Temple and Lehmann bounds for the Hellmann pseudopotential in the s wave

In the continuum in three dimensions, H = −½∇² + V(r) in atomic units, with V(r) = −1/r + 20e^(−0.1r)/r. Bound the lowest level E with ℓ = 0, using N-term polynomials in r times r e^(−0.0125r) or in r² times r e^(−0.000125r²) as reduced radial functions. Errors are relative to the binding energy.

Bounds are rounded outwards (lower ones down, upper ones up), and Temple's parameter ρ is rounded down. Errors and the gap come from the printed numbers.

Temple's bound, E ≥ ⟨H⟩ − σ²/(ρ − ⟨H⟩) with σ² = ⟨H²⟩ − ⟨H⟩², follows from (H − E)(H − ρ) ≥ 0. It needs a ρ above ⟨H⟩ and no higher than the rest of this sector's spectrum. A validated node count allows ρ = −0.01071. For reference, node counting gives −0.014642 < E < −0.014641. The tables give the N-term Ritz upper bound, that state's variance and Temple bound, and Lehmann's lower bound. Brackets give errors from the middle of the node count's interval.

For u = r e^(−0.0125r), Hu/u = −0.9875/r − 0.000078125 + 20e^(−0.1r)/r. ⟨1/r⟩ = 1/80 = 0.0125 and ⟨e^(−0.1r)/r⟩ = 1/2000 = 0.0005, so ⟨H⟩ ≈ −0.00242188. The square is 0.97515625/r² + 0.000154296875/r + 0.000000006103515625 − 39.5e^(−0.1r)/r² − 0.003125e^(−0.1r)/r + 400e^(−0.2r)/r², so ⟨H²⟩ ≈ 0.000305 + 0.000002 + 6×10⁻⁹ − 0.002469 − 0.000002 + 0.013889 ≈ 0.01173 and σ² ≈ 0.01172. As ⟨H⟩ isn't below ρ, there is no lower bound yet.
With u normalized and ru added, the matrices of 1, H and H² are S ≈ [[1, 120], [120, 19200]], H ≈ [[−0.00242187, −0.836875], [−0.836875, −115.66]] and G ≈ [[0.0117252, 0.0533272], [0.0533272, 1.20996]]. From the unrounded entries, Ritz's equation is λ² − 0.00806042λ − 0.0000875512 ≈ 0.
N | Ritz | its σ² | its Temple bound | Lehmann
1 | −0.0024 (84%) | 0.0117 | none | none
2 | −0.0061 (58%) | 0.000423 | none | none
3 | −0.0081 (45%) | 0.0000720 | none | none
4 | −0.0096 (34%) | 0.000275 | none | none
6 | −0.011177 (24%) | 0.0021896 | −4.70 (32000%) | −2.78 (18900%)
8 | −0.011284 (23%) | 0.002718 | −4.75 (32300%) | −1.40 (9460%)
At N = 8 (50 ms), the Ritz state's innermost 1% of probability carries 99% of σ², and its outermost 1% carries under 1%.

For u = r e^(−0.000125r²), Hu/u = −1/r + 0.000375 − 0.00000003125r² + 20e^(−0.1r)/r. ⟨1/r⟩ = 0.01√10/√π ≈ 0.01784124, ⟨r²⟩ = 6000 and ⟨e^(−0.1r)/r⟩ ≈ 0.0007834693, so ⟨H⟩ ≈ −0.00198435. The square is 1/r² − 0.00075/r + 0.000000140625 + 0.0000000625r − 0.0000000000234375r² + r⁴/1024000000000000 − 40e^(−0.1r)/r² + 0.015e^(−0.1r)/r − 0.00000125r e^(−0.1r) + 400e^(−0.2r)/r², so ⟨H²⟩ ≈ 0.000500 − 0.000013 + 1×10⁻⁷ + 0.000004 − 1×10⁻⁷ + 6×10⁻⁸ − 0.003412 + 0.000012 − 4×10⁻⁷ + 0.017626 ≈ 0.014717 and σ² ≈ 0.01471. As ⟨H⟩ isn't below ρ, there is no lower bound yet.
Adding r²u gives S ≈ [[1, 6000], [6000, 6.00000×10⁷]], H ≈ [[−0.00198435, −63.8478], [−63.8478, −553060]] and G ≈ [[0.014717, 1.23663], [1.23663, 5582.8]]. From the unrounded entries, Ritz's equation is λ² − 0.00391888λ − 0.000124128 ≈ 0.
N | Ritz | its σ² | its Temple bound | Lehmann
1 | −0.0019 (87%) | 0.0147 | none | none
2 | −0.0093 (36%) | 0.000243 | none | none
3 | −0.010966 (25%) | 0.00006853 | −0.279 (1810%) | −0.0650 (344%)
4 | −0.01206 (18%) | 0.00001865 | −0.0259 (77%) | −0.0237 (62%)
6 | −0.01332 (9.0%) | 0.000129 | −0.0628 (329%) | −0.0225 (54%)
8 | −0.013766 (6.0%) | 0.000364 | −0.133 (808%) | −0.0193 (32%)
At N = 8 (1.9 s), the Ritz state's innermost 1% of probability carries 99% of σ², and its outermost 1% carries under 1%.

With ρ = −0.01071, the tables give at best −0.0193 ≤ E ≤ −0.013766, a gap of 38%.